The magnetization curve of the spin-1 XXZ bond-alternating chain with single-ion anisotropy and biquadratic exchange

Each cell n ∈ ℤ has spins aₙ and bₙ of length 1 (ħ = 1), and

H = H₀ − h Sᶻ_total, with H₀ = Σₙ [aˣₙbˣₙ + aʸₙbʸₙ + 0.25 (aᶻₙbᶻₙ + bˣₙaˣₙ₊₁ + bʸₙaʸₙ₊₁) + 0.0625 bᶻₙaᶻₙ₊₁ + (aᶻₙ)² + (bᶻₙ)² − 0.25 (aₙ·bₙ)²].

Bound M, the ground state's Sᶻ per cell, for h ≥ 0.

Bounds on energies, M and h are rounded outwards (lower ones down, upper ones up). Widths come from the printed bounds.

Let e(h) be the ground-state energy per cell. At h = 1, the translates of

K = aˣ₁bˣ₁ + aʸ₁bʸ₁ + 0.25 aᶻ₁bᶻ₁ + 0.25 (bˣ₁aˣ₂ + bʸ₁aʸ₂) + 0.0625 bᶻ₁aᶻ₂ + (aᶻ₁)² + (bᶻ₁)² − 0.25 (a₁·b₁)² − aᶻ₁ − bᶻ₁

add up to H. The lowest sectors of K begin at −1.691 for total Sᶻ = −1 (6 states), −1.787 for 0 (7), −1.768 for 1 (6) and −1.245 for 2 (3). So e(1) ≥ −1.787.

Below, L ≤ e comes in the same way from clusters of up to seven spins, with optimized weights. These are separate certificates, which are not printed, and L(1) = −1.7077 improves on the bound from K. A matrix-product state with ⟨H₀⟩ ≤ ε and magnetization m (both rounded safely) gives e ≤ U = ε − hm, rounded up. Reversing all spins shows that M ≥ 0 for h > 0. A ground state at h is a trial state at h′, so (h′ − h)M ≤ U(h) − L(h′), and the best h′ on each side gives the last column. A cluster certificate proves M = 2 for h > 2.563.

h | ε | m | U | L | proved M
0 | −1.69931 | 0 | −1.69931 | −1.69992 | within ±0.0046
0.2 | −1.69931 | 0 | −1.69931 | −1.70022 | 0 to 0.0083
0.4 | −1.6993 | 0 | −1.6993 | −1.7012 | 0 to 0.013
0.6 | −1.6993 | 0 | −1.6993 | −1.7026 | 0 to 0.021
0.8 | −1.6993 | 0 | −1.6993 | −1.7045 | 0 to 0.042
1 | −1.6993 | 0 | −1.6993 | −1.7077 | 0 to 0.21
1.2 | −1.3865 | 0.282 | −1.7249 | −1.74 | 0.08 to 0.48
1.4 | −1.1065 | 0.4977 | −1.8032 | −1.819 | 0.31 to 0.68
1.6 | −0.784 | 0.7125 | −1.924 | −1.939 | 0.52 to 0.90
1.8 | −0.2932 | 1 | −2.0932 | −2.1027 | 0.77 to 1.04
2 | −0.2932 | 1 | −2.2932 | −2.2999 | 0.95 to 1.13
2.2 | 0.2042 | 1.2331 | −2.5086 | −2.5185 | 1.04 to 1.43
2.4 | 0.9088 | 1.5392 | −2.7852 | −2.793 | 1.33 to 1.77
2.6 | 2.0625 | 2 | −3.1375 | −3.1375 | 2

The trial energy −1.69931 exceeds L(1) by at most 0.00839, so M ≤ 0.00839/(1 − h) below 1. For 0 < h ≤ 0.75, this keeps M within 0 to 0.034. The trial state at h = 0 has, averaged over n, ⟨aˣₙbˣₙ + aʸₙbʸₙ⟩ = −1.292, ⟨aᶻₙbᶻₙ⟩ = −0.297, ⟨bˣₙaˣₙ₊₁ + bʸₙaʸₙ₊₁⟩ = −0.231, ⟨bᶻₙaᶻₙ₊₁⟩ = −0.007, ⟨(aᶻₙ)²⟩ = 0.306, ⟨(bᶻₙ)²⟩ = 0.306 and ⟨(aₙ·bₙ)²⟩ = 3.552.

The trial states stay at m ≈ 1 (1/2 of saturation) from h = 1.8 to 2, but with U − L up to 0.0095 there, M is held only loosely. The trial state at h = 1.8 has, averaged over n, ⟨aᶻₙ⟩ = 0.500, ⟨bᶻₙ⟩ = 0.500, ⟨aˣₙbˣₙ + aʸₙbʸₙ⟩ = −0.956, ⟨aᶻₙbᶻₙ⟩ = 0.042, ⟨bˣₙaˣₙ₊₁ + bʸₙaʸₙ₊₁⟩ = −0.448, ⟨bᶻₙaᶻₙ₊₁⟩ = 0.227, ⟨(aᶻₙ)²⟩ = 0.519, ⟨(bᶻₙ)²⟩ = 0.519 and ⟨(aₙ·bₙ)²⟩ = 1.157.

At h = 0.6, the rows 0 and 1 give (−1.69992 + 1.6993)/0.6 ≤ M ≤ (−1.6993 + 1.7077)/0.4. That interval depends on the cluster (a run of sites in the order a₁, b₁, a₂, …) as follows. The row a₁b₁a₂ beats the −1.787 of K on the same cluster, because K has simple weights in place of the optimal ones.

best of up to three clusters of each length, by the sum of both L | L(0) | L(1) | M(0.6) | width, as a part of saturation | time
a₁b₁a₂ | −1.73 | −1.783 | 0 to 0.21 | 11% | 0.08 s
a₁…b₂ | −1.72 | −1.721 | 0 to 0.055 | 2.8% | 0.1 s
a₁…a₃ | −1.7028 | −1.718 | 0 to 0.047 | 2.4% | 0.7 s
a₁…b₃ | −1.7019 | −1.7081 | 0 to 0.022 | 1.1% | 2 s
first table (up to 7 spins) | −1.69992 | −1.7077 | 0 to 0.021 | 1.1% | 6 s

The rounded table can't prove an exactly flat plateau, but it limits how wide one can be. A state of magnetization M has ⟨H₀⟩ ≥ L + hM for every row of the first table. To be a ground state it must lie at or below every trial energy, which is possible only between the fields listed here for chosen values of M.

M | ⟨H₀⟩ ≥ | lowest h | highest h
0 | −1.69992 | 0 | (−1.3865 + 1.69992)/0.282 ≤ 1.12
1 | −0.2999 | (−0.2999 + 0.784)/(1 − 0.7125) ≥ 1.68 | (0.2042 + 0.2999)/(1.2331 − 1) ≤ 2.17